The 1⁺ sectors of a biexciton of mass ratio 5

Two holes (1, 2) of charge +1 and mass 5 and two electrons (3, 4) of charge −1 and mass 1 move in continuous three-dimensional space, with H = Σ pᵢ²/2mᵢ + Σᵢ<ⱼ qᵢqⱼ/rᵢⱼ, ħ = 1 and zero total momentum. The orbital function has L = 1 and even parity. A sector is named by its signs under exchange of the holes and of the electrons, +1 for a spin singlet and −1 for a triplet. Where does each sector's continuum start, and can levels be proved to lie below it?

Bounds are rounded outwards (lower ones down, upper ones up). Binding energies and percentages come from the printed trial energies and the exact thresholds, and are rounded down.

A trial energy proves binding if it's below the lowest breakup that the sector's symmetry allows. An exciton has the reduced mass 5/6, levels at (−5/12)/n², and ⟨r⟩ = 1.80 in 1s. Two s excitons have L = 1 only with odd parity, so here one must have angular momentum of its own. Excitons in different states can be combined with any signs. A verified local energy (Barta) puts the trion with two holes above −0.4525 and that with two electrons above −0.4390, which is higher than any threshold below.

The trial functions are sums of 1, 4, 12, 35, 100 and 300 correlated Gaussians times a cross product, projected on each sector, optimized under a growing cap on their widths and evaluated in ball arithmetic. A last basis of 450 is optimized for four levels. Mean distances are uncertified.

Sector (+1, +1): the threshold is 1s + 2p, at (−5/12)(1 + 1/4) = −25/48 ≈ −0.52083.
Upper bounds: −0.45250, −0.51566, −0.52039, −0.52073, −0.52079, −0.52082 (51 s).
Four Ritz values: −0.52082, −0.52081, −0.52079, −0.52075.
The best, −0.52082, isn't below the threshold, which neither proves nor excludes binding.

Sector (+1, −1): the threshold is 1s + 2p, at (−5/12)(1 + 1/4) = −25/48 ≈ −0.52083.
Upper bounds: −0.45234, −0.51557, −0.52037, −0.52073, −0.52075, −0.52082 (36 s).
Four Ritz values: −0.52082, −0.52081, −0.52079, −0.52074.
The best, −0.52082, isn't below the threshold, which neither proves nor excludes binding.

Sector (−1, +1): the threshold is 1s + 2p, at (−5/12)(1 + 1/4) = −25/48 ≈ −0.52083.
Upper bounds: −0.45238, −0.51559, −0.52037, −0.52072, −0.52080, −0.52082 (52 s).
Four Ritz values: −0.52082, −0.52081, −0.52079, −0.52074.
The best, −0.52082, isn't below the threshold, which neither proves nor excludes binding.

Sector (−1, −1): the threshold is 1s + 2p, at (−5/12)(1 + 1/4) = −25/48 ≈ −0.52083.
Upper bounds: −0.46740, −0.52299, −0.53125, −0.53311, −0.53326, −0.53327 (36 s).
Four Ritz values: −0.53326, −0.52079, −0.52072, −0.52057.
At least one level is bound, by at least 0.0124. The lowest trial energy is 2.38% below the threshold. Its lowest trial state has ⟨r⟩ = 4.96 (hole–hole), 4.75 (hole–electron) and 6.88 (electron–electron).

The trial energy for (−1, −1) lies above two 1s excitons, at −5/6, and would prove nothing without the symmetry argument.